Ground-state positivity for six Pauli strings on two qubits

Each site has a spin ½ with Pauli matrices X, Y, Z, and a string is a product of these. Without a trial state, bound ⟨O⟩ from below in every ground state, for
  (a) H = X₁X₂ − 2Z₁X₂ − 2Y₁X₂ + X₁Z₂ + 2Z₁Z₂ − 2X₁Y₂
    O = −X₁X₂
  (b) H = 3X₁X₂ + 2Z₁X₂ + 3Y₁X₂ + X₁Z₂ − 3Z₁Z₂ + 2X₁Y₂
    O = −Y₁X₂
  (c) H = −2X₁X₂ + Z₁X₂ + Y₁X₂ + 2X₁Z₂ − 3Z₁Z₂ − 2X₁Y₂
    O = X₁Y₂

Lower bounds are rounded down. Percentages come from the rounded numbers as printed.

(a) No operator A can lower a ground state's energy E₀, so ⟨A†[H, A]⟩ = ⟨A†(H − E₀)A⟩ ≥ 0. Write Re for the Hermitian part. Squares have nonnegative means in any state. A commutator with H has mean 0 in any eigenstate. Take
  A₁ = 6Z₂ + 6iX₁Y₂ − 2iZ₁Y₂ + 2X₁ − 3Z₁
    [H, A₁] = −12iX₁Y₂ − 20Z₂ + 14iY₁Z₂ + 4X₂ − 2iY₁X₂ + 24iZ₁Y₂ + 12iY₁Y₂ + 8iZ₁X₂ − 12iX₁X₂ + 8Y₁
    Re(A₁†[H, A₁]) = −240 − 206X₁X₂ + 24Y₁Y₂ + 92Z₁X₂ + 52Y₁X₂ − 24Z₁Y₂ + 52X₁Y₂ − 110X₁Z₂ + 28Z₁Z₂ + 24Y₁Z₂
  A₂ = Z₁ − 4iY₁X₂ + 5iX₁X₂ − iY₁Z₂ + 7Z₂ − 4iY₁Y₂
    A₂†A₂ = 108 − 8X₁X₂ − 66Y₁X₂ − 2X₁Z₂ + 54Z₁Z₂ − 78X₁Y₂ + 56Y₁Y₂ − 10Z₁Y₂
  i[H, Y₁]/2 = −Z₁X₂ − 2X₁X₂ − Z₁Z₂ + 2X₁Z₂ + 2Z₁Y₂, whose mean is 0
  i[H, Z₁]/2 = Y₁X₂ + 2X₁X₂ + Y₁Z₂ − 2Y₁Y₂, whose mean is 0
  i[H, Y₂]/2 = −X₁Z₂ + 2Z₁Z₂ + 2Y₁Z₂ + X₁X₂ + 2Z₁X₂, whose mean is 0
  i[H, Z₂]/2 = X₁Y₂ − 2Z₁Y₂ − 2Y₁Y₂ + 2X₁X₂, whose mean is 0
Let W = 2Re(A₁†[H, A₁]) + 2A₂†A₂ + 88(i[H, Y₁]/2) + 28(i[H, Z₁]/2) − 38(i[H, Y₂]/2) + 53(i[H, Z₂]/2), and compare it with O term by term:
operator | coefficient in W | in 480·O
X₁X₂ | 2·(−206) + 2·(−8) + 88·(−2) + 28·2 − 38 + 53·2 = −480 | −480
Y₁Y₂ | 2·24 + 2·56 + 28·(−2) + 53·(−2) = −2 | 0
Z₁X₂ | 2·92 + 88·(−1) − 38·2 = 20 | 0
Y₁X₂ | 2·52 + 2·(−66) + 28 = 0 | 0
Z₁Y₂ | 2·(−24) + 2·(−10) + 88·2 + 53·(−2) = 2 | 0
X₁Y₂ | 2·52 + 2·(−78) + 53 = 1 | 0
X₁Z₂ | 2·(−110) + 2·(−2) + 88·2 − 38·(−1) = −10 | 0
Z₁Z₂ | 2·28 + 2·54 + 88·(−1) − 38·2 = 0 | 0
Y₁Z₂ | 2·24 + 28 − 38·2 = 0 | 0
1 | 2·(−240) + 2·108 = −264 | 0
So 480·O = W + 264 + 2Y₁Y₂ − 20Z₁X₂ − 2Z₁Y₂ − X₁Y₂ + 10X₁Z₂. As ⟨W⟩ ≥ 0 and no string's mean exceeds 1 in size, ⟨O⟩ ≥ (264 − 2 − 20 − 2 − 1 − 10)/480 = 229/480 ≥ 0.4770.

Numerically (uncertified) the mean is 0.515, of which the bound proves 93%.

(b) Take
  A₁ = 6X₁ − iY₁X₂ + 5iY₁Z₂
    [H, A₁] = −4Z₁ + 24iY₁X₂ − 34X₁ − 36iZ₁X₂ + 30Y₂ − 36iY₁Z₂
    Re(A₁†[H, A₁]) = −408 + 4X₁X₂ − 178Z₁X₂ − 366Y₁X₂ + 360X₁Y₂ − 20X₁Z₂ + 386Z₁Z₂ − 30Y₁Z₂
  A₂ = 3Z₁ + Y₁ + 7iY₁Y₂ + 3Z₂
    [H, A₂] = −18iY₁X₂ + 6iZ₁X₂ + 2iZ₁Z₂ − 18iX₁Y₂ + 26iX₁X₂ + 6iX₁Z₂ − 8iZ₁Y₂ − 42Z₂ − 30iY₁Y₂ − 6iY₁Z₂ − 28Z₁
    Re(A₂†[H, A₂]) = −420 − 128X₁X₂ + 108Y₁Y₂ + 44Z₁X₂ − 462Y₁X₂ − 60Y₁Z₂ − 386Z₁Z₂ − 356X₁Y₂ + 22X₁Z₂ − 36Z₁Y₂
  i[H, Z₁]/2 = 3Y₁X₂ − 3X₁X₂ + Y₁Z₂ + 2Y₁Y₂, whose mean is 0
  i[H, X₁]/2 = −2Y₁X₂ + 3Z₁X₂ + 3Y₁Z₂, whose mean is 0
Let W = Re(A₁†[H, A₁]) + Re(A₂†[H, A₂]) − 41(i[H, Z₁]/2) + 44(i[H, X₁]/2):
operator | in W | in 1039·O
Y₁X₂ | −366 − 462 − 41·3 + 44·(−2) = −1039 | −1039
X₁X₂ | 4 − 128 − 41·(−3) = −1 | 0
Z₁X₂ | −178 + 44 + 44·3 = −2 | 0
X₁Y₂ | 360 − 356 = 4 | 0
X₁Z₂ | −20 + 22 = 2 | 0
Z₁Z₂ | 386 − 386 = 0 | 0
Y₁Z₂ | −30 − 60 − 41 + 44·3 = 1 | 0
Y₁Y₂ | 108 − 41·2 = 26 | 0
Z₁Y₂ | −36 | 0
1 | −408 − 420 = −828 | 0
So 1039·O = W + 828 + X₁X₂ + 2Z₁X₂ − 4X₁Y₂ − 2X₁Z₂ − Y₁Z₂ − 26Y₁Y₂ + 36Z₁Y₂. Thus ⟨O⟩ ≥ (828 − 1 − 2 − 4 − 2 − 1 − 26 − 36)/1039 = 756/1039 ≥ 0.7276.

Numerically the mean is 0.803, of which the bound proves 91%.

(c) Take
  A₁ = 5Y₁ − 9iZ₁Y₂ − 8iZ₁X₂ + 4iX₁X₂ − 3X₂ + 2iZ₁Z₂ − 16iX₁Z₂
    [H, A₁] = −20iZ₁X₂ − 28Y₁ + 16X₁ + 4Y₂ − 10iX₁X₂ + 2Z₂ + 8Z₁ + 18iX₁Z₂ − 12iX₁Y₂ − 2iZ₁Y₂ + 20iZ₁Z₂ − 10X₂
    Re(A₁†[H, A₁]) = −220 − 108X₁X₂ − 8Y₁Y₂ − 212Z₁X₂ + 156Y₁Z₂ − 64X₁Z₂ − 124Z₁Y₂ + 410Z₁Z₂ − 20Y₁X₂ − 144X₁Y₂
  A₂ = 9Y₁Y₂ − 4iX₂ − 7X₁X₂ + 2Y₁Z₂ + 9iZ₂
    [H, A₂] = 12iX₁ − 6Z₁Y₂ − 20X₁Y₂ + 16X₁Z₂ − 14iZ₁ − 14iY₁ − 10iZ₂ − 32iY₂ + 18Y₁Y₂ + 36X₁X₂
    Re(A₂†[H, A₂]) = −180 + 120X₁X₂ + 180Z₁Y₂ + 196Z₁X₂ + 584X₁Y₂ + 18Y₁X₂ − 8X₁Z₂ − 276Z₁Z₂ − 156Y₁Z₂
  i[H, Z₂]/2 = −2X₁Y₂ + Z₁Y₂ + Y₁Y₂ + 2X₁X₂, whose mean is 0
  i[H, X₂]/2 = −2X₁Y₂ + 3Z₁Y₂ − 2X₁Z₂, whose mean is 0
Let W = Re(A₁†[H, A₁]) + Re(A₂†[H, A₂]) − 2(i[H, Z₂]/2) − 18(i[H, X₂]/2):
operator | in W | in 480·O
X₁Y₂ | −144 + 584 − 2·(−2) − 18·(−2) = 480 | 480
X₁X₂ | −108 + 120 − 2·2 = 8 | 0
Y₁Y₂ | −8 − 2 = −10 | 0
Z₁X₂ | −212 + 196 = −16 | 0
Y₁Z₂ | 156 − 156 = 0 | 0
X₁Z₂ | −64 − 8 − 18·(−2) = −36 | 0
Z₁Y₂ | −124 + 180 − 2 − 18·3 = 0 | 0
Z₁Z₂ | 410 − 276 = 134 | 0
Y₁X₂ | −20 + 18 = −2 | 0
1 | −220 − 180 = −400 | 0
So 480·O = W + 400 − 8X₁X₂ + 10Y₁Y₂ + 16Z₁X₂ + 36X₁Z₂ − 134Z₁Z₂ + 2Y₁X₂. Thus ⟨O⟩ ≥ (400 − 8 − 10 − 16 − 36 − 134 − 2)/480 = 97/240 ≥ 0.4041.

Numerically the mean is 0.541, of which the bound proves 75%.